Casimir inequalities for a spin-1 Heisenberg strip with three sites, one hexagon and one octagon per cell

Each cell n ∈ ℤ has spins aₙ, bₙ and cₙ of length 1 (ħ = 1), and

H = Σₙ [aₙ·bₙ + bₙ·aₙ₊₁ + aₙ·cₙ + cₙ·aₙ₊₂].

Bound the ground-state energy per cell, e, in exact rationals by adding angular momenta.

Bounds and percentage ranges are rounded outwards (lower ends down, upper ends up), but a fraction's decimal after ≈ is rounded to the nearest. The gap and percentages come from the printed bounds.

Averaged over n, let x = ⟨aₙ·bₙ + bₙ·aₙ₊₁⟩/2 and y = ⟨aₙ·cₙ + cₙ·aₙ₊₂⟩/2, so that e = 2x + 2y. A block here is two groups of spins, with one coupling inside each and one between them. The pairs in a group of total length A add up to [A(A + 1) − Σs(s + 1)]/2, and groups of lengths A ≥ B have a scalar product in [−B(A + 1), AB]. A block's lowest level, averaged over its images under the lattice's symmetries, is a linear inequality on the means, and a linear program combines these.

Single bonds give x ≥ −2 and y ≥ −2, so e ≥ −4 − 4 = −8.

Blocks of three spins:
- a₁·(b₁ + c₁) ≥ −1×(2 + 1), so x + y ≥ −3 (the last optimum had −4).
Then e = 2(x + y) ≥ −6. An optimal point is x = −3/2, y = −3/2.

Blocks of four spins:
- a₂·(b₁ + b₂ + c₂) ≥ −1×(3 + 1), so 2x + y ≥ −4 (was −9/2).
- a₃·(c₁ + b₂ + c₃) ≥ −1×(3 + 1), so x + 2y ≥ −4 (was −9/2).
Then e = (2/3)(2x + y) + (2/3)(x + 2y) ≥ −8/3 − 8/3 = −16/3 ≈ −5.3333. An optimal point is x = −4/3, y = −4/3.

Blocks of five spins:
- a₃·(c₁ + b₂ + b₃ + c₃) ≥ −1×(4 + 1), so x + y ≥ −5/2 (was −8/3).
Then e = 2(x + y) ≥ −5. An optimal point is x = −3/2, y = −1. Such blocks of six gain nothing in x and y alone.

All two-group blocks of up to six among nine consecutive spins (ordered a₁, b₁, c₁, a₂, …), with 16 unknowns, stay at −5.

From above, take products of blocks in which two groups at full length are coupled to their least total spin. The projection theorem gives the moments, and a bond between blocks has their product. Periods of 1, 2 and 3 cells were searched.
- Single spins, repeated every cell: point a₁ up and b₁, c₁ down. Then x = −1 and y = −1, so e ≤ −4.
- Pairs: nothing lower was found.
- Up to five spins, repeated every three cells: couple c₁ + b₂ + b₃ + c₃ (spin 4) with a₃ to total spin 3, pointing down, so that, for example, ⟨c₁·a₃⟩ = −5/4, ⟨cᶻ₁⟩ = −15/16 and ⟨aᶻ₃⟩ = 3/4; point a₁, a₂ up and b₁, c₂ down. Then x = (−2×1 − 2×15/16 − 2×5/4)/6 = −17/16 and y = (−2×15/16 − 2×1 − 2×5/4)/6 = −17/16, so e ≤ −17/4 = −4.25.

Numerically, locally translation-invariant density matrices on 7 spins certify e ≥ −4.955 (0.5 s for the best cluster tried), and a matrix-product state of bond dimension 32 certifies e ≤ −4.848 (1 s). The gap between the rational bounds −5 and −17/4 is 0.750, about 15% of |e| ≈ 4.848. By the numerical bounds, the rational lower bound's own error is 6 to 21% of that gap.

The matrix-product state has x = −1.215 and y = −1.209 (uncertified).

With coupling J on the y bonds, e = 2x + 2Jy. Other blocks then matter too:
- b₁·(a₁ + a₂) ≥ −1×(2 + 1), so x ≥ −3/2.
- c₁·(a₁ + a₃) ≥ −1×(2 + 1), so y ≥ −3/2.

J | optimal x, y | e ≥
0 to 1 | −3/2, −1 | −3 − 2J
1 to 4 | −1, −3/2 | −2 − 3J